Barta bounds for the 6hφ level of SH¹⁶⁺ at R = 1

An electron in ℝ³ has H = −½Δ − 16/r_A − 1/r_B in atomic units, with A and B fixed 1 apart. With ξ = r_A+r_B and η = r_B−r_A, 6hφ is ρ³e^(3iφ)f(ξ)g(η), in cylindrical ρ and φ, where f has no node and g has 2 nodes. We enclose its energy E without any integral.

Bounds are rounded outwards (lower ones down, upper ones up). Gaps come from the printed bounds.

For E = −2p², 2r_Ar_B(H−E) acts on fg as the sum of
X = −(ξ²−1)∂² − 8ξ∂ + p²(ξ²−1) − 17ξ and Y = −(1−η²)∂² + 8η∂ + p²(1−η²) − 15η.
X's lowest eigenvalue α and Y's third β grow with p and cancel at 6hφ, so α + β ≥ 0 at some p proves E ≥ −2p². Barta's inequality, applied between the nodes, keeps them within the ranges of Xf/f and Yg/g for trial functions with the right numbers of nodes. These ratios have poles unless Xf and Yg vanish at the nodes.

From below, take p = 1.4178, t = (ξ−1)/(ξ+1) in [0,1), and f = (ξ+1)^(1.9953) e^(−1.4178ξ)h(t). Then Xf/f has the term (2.8356×5.9953 − 17)ξ ≥ 0.00027268, and the rest is −13.6391 − 9.9671t − [t(1−t)²h″ + (4 − 3.6806t − 5.9906t²)h′]/h. Put h = exp(∫v dt) with v = 0.9072. That makes the rest
−17.2679 − 7.4511t + 7.0807t² − 0.8230t³,
whose turning and end values are −17.2679 at t = 0, −19.3683 at 0.59 and −18.4613 at 1. Adding the ξ term's 0.00027268, α ≥ −19.369.
Put g = (η+0.0925)(η−0.5241)exp(∫v dη) with v = ℓ + (η+0.0925)(η−0.5241)(−0.0057 + 0.001η), where ℓ ≈ 1.2516 + 0.0323η has the least degree that makes Yg vanish at −0.0925 and 0.5241. Then Yg/g = 2.0102 − 15η − 2.0102η² − (1−η²)(1.6019 + 0.0746η − 0.0111η² + 0.0021η³ + 0.0001η⁴ − (1×10⁻⁵)η⁵ + (1×10⁻⁶)η⁶) + 8η(1.2519 + 0.0347η − 0.0061η² + 0.001η³) − (−18.9646 − 5.0579η − 0.1301η² + 0.0237η³ − 0.004η⁴), the last bracket coming from differentiating the factor (η+0.0925)(η−0.5241). That is
19.3728 − 0.0018η + 0.0106η² − 0.0002η³ + 0.0007η⁴ + 0.0021η⁵ + 0.0001η⁶ − (1×10⁻⁵)η⁷ + (1×10⁻⁶)η⁸,
whose turning and end values are 19.3842 at η = −1, 19.3728 at 0.08 and 19.3844 at 1. So β ≥ 19.372, α + β ≥ 0.003, and E ≥ −2(1.4178)² ≥ −4.0204. Here and below, coefficients are shown rounded, but each step and value uses the exact ones.

From above, take p = 1.36, and f = (ξ+1)^(2.25) e^(−1.36ξ)h(t). Then Xf/f has the term (2.72×6.25 − 17)ξ = 0, and the rest is −15.12 − 11.813t − [t(1−t)²h″ + (4 − 2.94t − 6.5t²)h′]/h. Put h = exp(∫v dt) with v = 1.3. That makes the rest
−20.32 − 9.681t + 11.83t² − 1.69t³,
whose turning and end values are −20.320 at t = 0, −22.435 at 0.45 and −19.861 at 1. So α ≤ −19.86.
Put g = (η+0.09)(η−0.52)exp(∫v dη) with v ≈ 1.267 − 0.106η, which makes Yg vanish at −0.09 and 0.52. Then Yg/g = 1.850 − 15η − 1.850η² − (1−η²)(1.499 − 0.269η + 0.011η²) + 8η(1.267 − 0.106η) − (−19.456 − 4.976η + 0.425η²)
= 19.807 + 0.380η − 1.639η² − 0.269η³ + 0.011η⁴,
whose turning and end values are 18.069 at η = −1, 19.828 at 0.11 and 18.290 at 1. So β ≤ 19.83, α + β ≤ −0.03, and E ≤ −2(1.36)² ≤ −3.69.

At p = 1.4178, α's floor −19.369 becomes −23.61 without the coefficient 0.9072. At p = 1.4178, β's floor 19.372 becomes 16.21 with the node −0.0925 at −0.1425, 9.58 with the node −0.0925 at −0.0425, 7.68 with the node 0.5241 at 0.4741, 14.41 with the node 0.5241 at 0.5741, 19.32 without the coefficient −0.0057 and 19.372 without the coefficient 0.001. Without (ξ+1)^(1.9953), Xf/f would fall like −5.6576ξ and give no bound.

Tuning p, the nodes and the polynomials in the two exponents, of the listed degrees in t and η, gives these bounds on E. It starts from a fit to the finite-difference results below. The slack is how far the floors lie under α and β at the true p.
degrees | lower | upper | gap/(−E) | slack under α, β | time
0, 2 | −4.50 | −2.98 | 38% | 4, 0.02 | 0.1 s
0, 3 | −4.50 | −2.98 | 38% | 4, 0.002 | 0.1 s
1, 4 | −4.02 | −3.80 | 5.5% | 0.05, 9×10⁻⁵ | 0.2 s
1, 5 | −4.02 | −3.80 | 5.5% | 0.05, 6×10⁻⁶ | 0.2 s
2, 6 | −4.0144 | −4.0094 | 0.12% | 0.01, <10⁻⁶ | 0.3 s
3, 8 | −4.01301 | −4.01214 | 0.022% | 0.0005, <10⁻⁶ | 0.3 s
4, 10 | −4.012962 | −4.012916 | 0.0011% | 0.0001, <10⁻⁶ | 0.3 s

Finite differences, uncertified, give E ≈ −4.01295 and α = −β ≈ −19.37, with g vanishing at η ≈ −0.092 and 0.524.